Do the charges −1, −0.95 and 0.95 bind at masses 1, 0.8 and 1/4?

In the 3D continuum (ħ = 1), three particles with masses 1, 0.8 and 1/4 and charges −1, −0.95 and 0.95 have
H = p₁²/2 + 5p₂²/8 + 2p₃² + 0.95/r₁₂ − 0.95/r₁₃ − 0.9025/r₂₃.
E is the bottom of the spectrum at zero total momentum.

Final and intermediate bounds are rounded outwards (lower ones down, upper ones up), with their coefficients rounded in the safe direction. Percentages come from the printed numbers.

1. The threshold. The atom 13 has reduced mass 0.2 and energy −0.09025 and the atom 23 has reduced mass 4/21 and energy −130321/1680000, so binding means E < −0.09025. Far away, particle 2 feels 0.0475/r, so any binding has to come from short distances.

2. One exponential. Any state's mean energy bounds E from above. Put r₁₂ = x + y, r₁₃ = x + z, r₂₃ = y + z, with volume r₁₂r₁₃r₂₃ dx dy dz. For the weight exp(−αx − βy − γz), let Π = αβγ. In units of 1/Π³, the overlap (the integral of 1) is 2(α + β + γ)(αβ + αγ + βγ) − 4Π, and the integral of 1/r₁₂ is 2α²β² + (α + β + γ)Π. By parts, ψ = e^(−F) has ⟨p²⟩ = ⟨∇²F⟩/2. Between two exponentials with exponents a, b and a′, b′ at a particle, its p² gives (a + b)(a′ + b′) − (ab′ + a′b)(1 − cos θ), with θ the angle there, and the integral of 1 − cos θ₁ is 4α²(β + γ). Take ψ = exp(−r₁₂/2 − 13r₁₃/2).
ψ² has (α, β, γ) = (14, 1, 13), Π = 182 and overlap 2·28·209 − 4·182 = 10976. 1/r₁₂ gives 2·14² + 5096 = 5488, 1/r₁₃ gives 2·182² + 5096 = 71344 and 1/r₂₃ gives 2·13² + 5096 = 5434.
Then p₁² gives (1/2)·5488 + (13/2)·71344 = 466480, p₂² gives (1/2)·5488 = 2744 and p₃² gives (13/2)·71344 = 463736. The kinetic energy is (1/2)·466480 + (5/8)·2744 + 2·463736 = 1162427 and the net attraction is −0.95·5488 + 0.95·71344 + 0.9025·5434 = 67467.385.
Multiplying the exponents by λ gives ⟨H⟩ ≤ 105.91λ² − 6.1468λ. At λ ≈ 0.02902, E ≤ −6.1468²/(4·105.91) ≤ −0.08918. That is 1.2% above −0.09025.

3. Two exponentials. Take ψ = φ + χ/2, with φ = exp(−r₁₂ − 14r₁₃) and χ = exp(r₁₂ − 5r₁₃ − 10r₂₃).
φ² has (α, β, γ) = (30, 2, 28), Π = 1680 and overlap 2·60·956 − 4·1680 = 108000. 1/r₁₂ gives 2·60² + 100800 = 108000, 1/r₁₃ gives 2·840² + 100800 = 1512000 and 1/r₂₃ gives 2·56² + 100800 = 107072.
Then p₁² gives 108000 + 14·1512000 = 21276000, p₂² gives 108000 and p₃² gives 14·1512000 = 21168000. The kinetic energy is (1/2)·21276000 + (5/8)·108000 + 2·21168000 = 53041500 and the net attraction is −0.95·108000 + 0.95·1512000 + 0.9025·107072 = 1430432.48.
φχ has (α, β, γ) = (19, 10, 29), Π = 5510 and overlap 2·58·1031 − 4·5510 = 97556. 1/r₁₂ gives 2·190² + 319580 = 391780, 1/r₁₃ gives 2·551² + 319580 = 926782 and 1/r₂₃ gives 2·290² + 319580 = 487780. The three 1 − cos θ give 56316, 19200 and 97556.
Then p₁² gives 60·97556 + 9·56316 = 6360204, p₂² gives 9·97556 − 10·19200 = 686004 and p₃² gives 210·97556 − 140·97556 = 6828920. The kinetic energy is (1/2)·6360204 + (5/8)·686004 + 2·6828920 = 34533389/2 and the net attraction is −0.95·391780 + 0.95·926782 + 0.9025·487780 = 948473.35.
χ² has (α, β, γ) = (8, 18, 30), Π = 4320 and overlap 2·56·924 − 4·4320 = 86208. 1/r₁₂ gives 2·144² + 241920 = 283392, 1/r₁₃ gives 2·240² + 241920 = 357120 and 1/r₂₃ gives 2·540² + 241920 = 825120.
Then p₁² gives −283392 + 5·357120 = 1502208, p₂² gives −283392 + 10·825120 = 7967808 and p₃² gives 5·357120 + 10·825120 = 10036800. The kinetic energy is (1/2)·1502208 + (5/8)·7967808 + 2·10036800 = 25804584 and the net attraction is −0.95·283392 + 0.95·357120 + 0.9025·825120 = 814712.4.
Relative to φ², the other two have the weights (168/551)³ ≈ 0.02834478 and (1/4)·(7/18)³ ≈ 0.01470336. The sums are about 112033 for the norm, 53910300 for the kinetic energy and 1469300 for the attraction.
Multiplying the exponents by λ gives ⟨H⟩ ≤ 481.21λ² − 13.114λ. At λ ≈ 0.01363, E ≤ −13.114²/(4·481.21) ≤ −0.08934.

Result: E ≤ −0.09025, the threshold itself. The trial states reach only −0.08934, so they fail to prove binding. Their failure doesn't prove its absence.

Second case. Three particles with masses 1, 0.8 and 1/4 and charges −1, −1 and 1 have
H = p₁²/2 + 5p₂²/8 + 2p₃² + 1/r₁₂ − 1/r₁₃ − 1/r₂₃.

1. The threshold. The atom 13 has reduced mass 0.2 and energy −0.1 and the atom 23 has reduced mass 4/21 and energy −2/21, so binding means E < −0.1.

2. One exponential. Take ψ = exp(−r₁₂/2 − 13r₁₃/2).
ψ² has (α, β, γ) = (14, 1, 13), Π = 182 and overlap 2·28·209 − 4·182 = 10976. 1/r₁₂ gives 2·14² + 5096 = 5488, 1/r₁₃ gives 2·182² + 5096 = 71344 and 1/r₂₃ gives 2·13² + 5096 = 5434.
Then p₁² gives (1/2)·5488 + (13/2)·71344 = 466480, p₂² gives (1/2)·5488 = 2744 and p₃² gives (13/2)·71344 = 463736. The kinetic energy is (1/2)·466480 + (5/8)·2744 + 2·463736 = 1162427 and the net attraction is −5488 + 71344 + 5434 = 71290.
Multiplying the exponents by λ gives ⟨H⟩ ≤ 105.91λ² − 6.4950λ. At λ ≈ 0.03066, E ≤ −6.4950²/(4·105.91) ≤ −0.09957. That is 0.43% above −0.1.

3. Two exponentials. Take ψ = φ + 0.9χ, with φ = exp(−3r₁₃ − 9r₂₃) and χ = exp(−r₁₂ − 9r₁₃ − r₂₃).
φ² has (α, β, γ) = (6, 18, 24), Π = 2592 and overlap 2·48·684 − 4·2592 = 55296. 1/r₁₂ gives 2·108² + 124416 = 147744, 1/r₁₃ gives 2·144² + 124416 = 165888 and 1/r₂₃ gives 2·432² + 124416 = 497664.
Then p₁² gives 3·165888 = 497664, p₂² gives 9·497664 = 4478976 and p₃² gives 3·165888 + 9·497664 = 4976640. The kinetic energy is (1/2)·497664 + (5/8)·4478976 + 2·4976640 = 13001472 and the net attraction is −147744 + 165888 + 497664 = 515808.
φχ has (α, β, γ) = (13, 11, 22), Π = 3146 and overlap 2·46·671 − 4·3146 = 49148. 1/r₁₂ gives 2·143² + 144716 = 185614, 1/r₁₃ gives 2·286² + 144716 = 308308 and 1/r₂₃ gives 2·242² + 144716 = 261844. The three 1 − cos θ give 22308, 16940 and 46464.
Then p₁² gives 30·49148 − 3·22308 = 1407516, p₂² gives 18·49148 − 9·16940 = 732204 and p₃² gives 120·49148 − 84·46464 = 1994784. The kinetic energy is (1/2)·1407516 + (5/8)·732204 + 2·1994784 = 10301907/2 and the net attraction is −185614 + 308308 + 261844 = 384538.
χ² has (α, β, γ) = (20, 4, 20), Π = 1600 and overlap 2·44·560 − 4·1600 = 42880. 1/r₁₂ gives 2·80² + 70400 = 83200, 1/r₁₃ gives 2·400² + 70400 = 390400 and 1/r₂₃ gives 2·80² + 70400 = 83200.
Then p₁² gives 83200 + 9·390400 = 3596800, p₂² gives 83200 + 83200 = 166400 and p₃² gives 9·390400 + 83200 = 3596800. The kinetic energy is (1/2)·3596800 + (5/8)·166400 + 2·3596800 = 9096000 and the net attraction is −83200 + 390400 + 83200 = 390400.
Relative to φ², the other two have the weights 1.8·(1296/1573)³ ≈ 1.006703 and 0.81·(81/50)³ ≈ 3.443738. The sums are about 252441 for the norm, 49511200 for the kinetic energy and 2247360 for the attraction.
Multiplying the exponents by λ gives ⟨H⟩ ≤ 196.130λ² − 8.90251λ. At λ ≈ 0.02270, E ≤ −8.90251²/(4·196.130) ≤ −0.10102.

Result: E ≤ −0.10102. The system is bound by at least 0.10102 − 0.1 = 0.00102, or about 1.0% of the atom's binding energy, which step 2's state missed. A large basis gives −0.10486 (uncertified), so the proof finds about 21% of the binding.
Step 3's state has ⟨1/r₁₂⟩ ≤ 0.0559, ⟨1/r₁₃⟩ ≈ 0.164 and ⟨1/r₂₃⟩ ≈ 0.0942. So it stays below −0.1 while the coefficient of 1/r₁₂ is under 1 + 0.00102/0.0559 ≥ 1.018.